Kambe's coupling scheme for a Heisenberg magnet on a graph of six sites and seven bonds

Site i has spin sᵢ and spin vector Sᵢ (ħ = 1). Find the lowest eigenvalue E₀, and the fields h at which the magnetization jumps when −hΣᵢ Sᵢᶻ is added, for
  (a) H = S₁·S₂ + S₁·S₆ + S₂·S₆ + 6S₃·S₄ + S₃·S₆ + S₄·S₆ + S₅·S₆, with spin 1 on sites 1, 2, 3 and 4; 3/2 on sites 5 and 6
  (b) H = S₁·S₂ + 2S₁·S₆ + 2S₂·S₆ + 3S₃·S₄ + 2S₃·S₆ + 2S₄·S₆ + 2S₅·S₆, with all spins 1/2
  (c) H = S₁·S₂ + 3S₁·S₆ + 3S₂·S₆ − S₃·S₄ + 3S₃·S₆ + 3S₄·S₆ + 3S₅·S₆, with spin 1/2 on sites 1, 2, 3 and 4; 1 on sites 5 and 6
  (d) H = 3S₁·S₂ + 3S₁·S₆ + 3S₂·S₆ + 5S₃·S₄ + 3S₃·S₆ + 3S₄·S₆ + 3S₅·S₆, with all spins 1/2

(a) Let A = S₁ + S₂, B = S₃ + S₄, C = A + B, D = C + S₅, S = D + S₆. Then
  H = S₁·S₂ + 6S₃·S₄ + D·S₆ = (1/2)A² + 3B² − (1/2)D² + (1/2)S² − 127/8.
These squares commute, a group of spin p has the square p(p + 1), and only the triangle rule ties their spins. For each spin of each group, keep the least sum of the terms within it, with the spins of its two parts that reach it:
  For A, spin 0 gives 0; 1 gives 1; 2 gives 3
  For B, spin 0 gives 0; 1 gives 6; 2 gives 18
  For C, spin 0 from (0, 0) gives 0; 1 from (1, 0) gives 1; 2 from (2, 0) gives 3; 3 from (2, 1) gives 3 + 6 = 9; 4 from (2, 2) gives 3 + 18 = 21
  For D, spin 1/2 from (1, 3/2) gives 1 − 3/8 = 5/8; 3/2 from (0, 3/2) gives −15/8; 5/2 from (1, 3/2) gives 1 − 35/8 = −27/8; 7/2 from (2, 3/2) gives 3 − 63/8 = −39/8; 9/2 from (3, 3/2) gives 9 − 99/8 = −27/8; 11/2 from (4, 3/2) gives 21 − 143/8 = 25/8
  For S, spin 0 from (3/2, 3/2) gives −15/8; 1 from (5/2, 3/2) gives −27/8 + 1 = −19/8; 2 from (7/2, 3/2) gives −39/8 + 3 = −15/8; 3 from (7/2, 3/2) gives −39/8 + 6 = 9/8; 4 from (7/2, 3/2) gives −39/8 + 10 = 41/8; 5 from (7/2, 3/2) gives −39/8 + 15 = 81/8; 6 from (9/2, 3/2) gives −27/8 + 21 = 141/8; 7 from (11/2, 3/2) gives 25/8 + 28 = 249/8

So E₀ = −19/8 − 127/8 = −73/4, at total spin 1. Minimizing each square separately would give −135/4, 85% too low. The slopes of the lower convex hull of the last line are the fields: the magnetization jumps to 2 at h = 1/2, to 3 at h = 3, to 4 at h = 4, to 5 at h = 5, to 6 at h = 15/2 and to 7 at h = 27/2.

(b) With the same groups,
  H = S₁·S₂ + 3S₃·S₄ + 2D·S₆ = (1/2)A² + (3/2)B² − D² + S² − 15/4.
The least partial sums are
  For A, spin 0 gives 0; 1 gives 1
  For B, spin 0 gives 0; 1 gives 3
  For C, spin 0 from (0, 0) gives 0; 1 from (1, 0) gives 1; 2 from (1, 1) gives 1 + 3 = 4
  For D, spin 1/2 from (0, 1/2) gives −3/4; 3/2 from (1, 1/2) gives 1 − 15/4 = −11/4; 5/2 from (2, 1/2) gives 4 − 35/4 = −19/4
  For S, spin 0 from (1/2, 1/2) gives −3/4; 1 from (3/2, 1/2) gives −11/4 + 2 = −3/4; 2 from (5/2, 1/2) gives −19/4 + 6 = 5/4; 3 from (5/2, 1/2) gives −19/4 + 12 = 29/4

So E₀ = −3/4 − 15/4 = −9/2, at total spin 0 or 1. Minimizing each square separately would give −25/2, 178% too low. The magnetization jumps to 2 at h = 2 and to 3 at h = 6.

(c) With the same groups,
  H = S₁·S₂ − S₃·S₄ + 3D·S₆ = (1/2)A² − (1/2)B² − (3/2)D² + (3/2)S² − 3.
The least partial sums are
  For A, spin 0 gives 0; 1 gives 1
  For B, spin 0 gives 0; 1 gives −1
  For C, spin 0 from (0, 0) gives 0; 1 from (0, 1) gives −1; 2 from (1, 1) gives 1 − 1 = 0
  For D, spin 0 from (1, 1) gives −1; 1 from (1, 1) gives −1 − 3 = −4; 2 from (1, 1) gives −1 − 9 = −10; 3 from (2, 1) gives −18
  For S, spin 0 from (1, 1) gives −4; 1 from (2, 1) gives −10 + 3 = −7; 2 from (3, 1) gives −18 + 9 = −9; 3 from (3, 1) gives −18 + 18 = 0; 4 from (3, 1) gives −18 + 30 = 12

So E₀ = −9 − 3 = −12, at total spin 2. Minimizing each square separately would give −22, 83% too low. The magnetization jumps to 3 at h = 9 and to 4 at h = 12.

(d) With the same groups,
  H = 3S₁·S₂ + 5S₃·S₄ + 3D·S₆ = (3/2)A² + (5/2)B² − (3/2)D² + (3/2)S² − 57/8.
The least partial sums are
  For A, spin 0 gives 0; 1 gives 3
  For B, spin 0 gives 0; 1 gives 5
  For C, spin 0 from (0, 0) gives 0; 1 from (1, 0) gives 3; 2 from (1, 1) gives 3 + 5 = 8
  For D, spin 1/2 from (0, 1/2) gives −9/8; 3/2 from (1, 1/2) gives 3 − 45/8 = −21/8; 5/2 from (2, 1/2) gives 8 − 105/8 = −41/8
  For S, spin 0 from (1/2, 1/2) gives −9/8; 1 from (3/2, 1/2) gives −21/8 + 3 = 3/8; 2 from (5/2, 1/2) gives −41/8 + 9 = 31/8; 3 from (5/2, 1/2) gives −41/8 + 18 = 103/8

So E₀ = −9/8 − 57/8 = −33/4, at total spin 0. Minimizing each square separately would give −81/4, 145% too low. The magnetization jumps to 1 at h = 3/2, to 2 at h = 7/2 and to 3 at h = 9.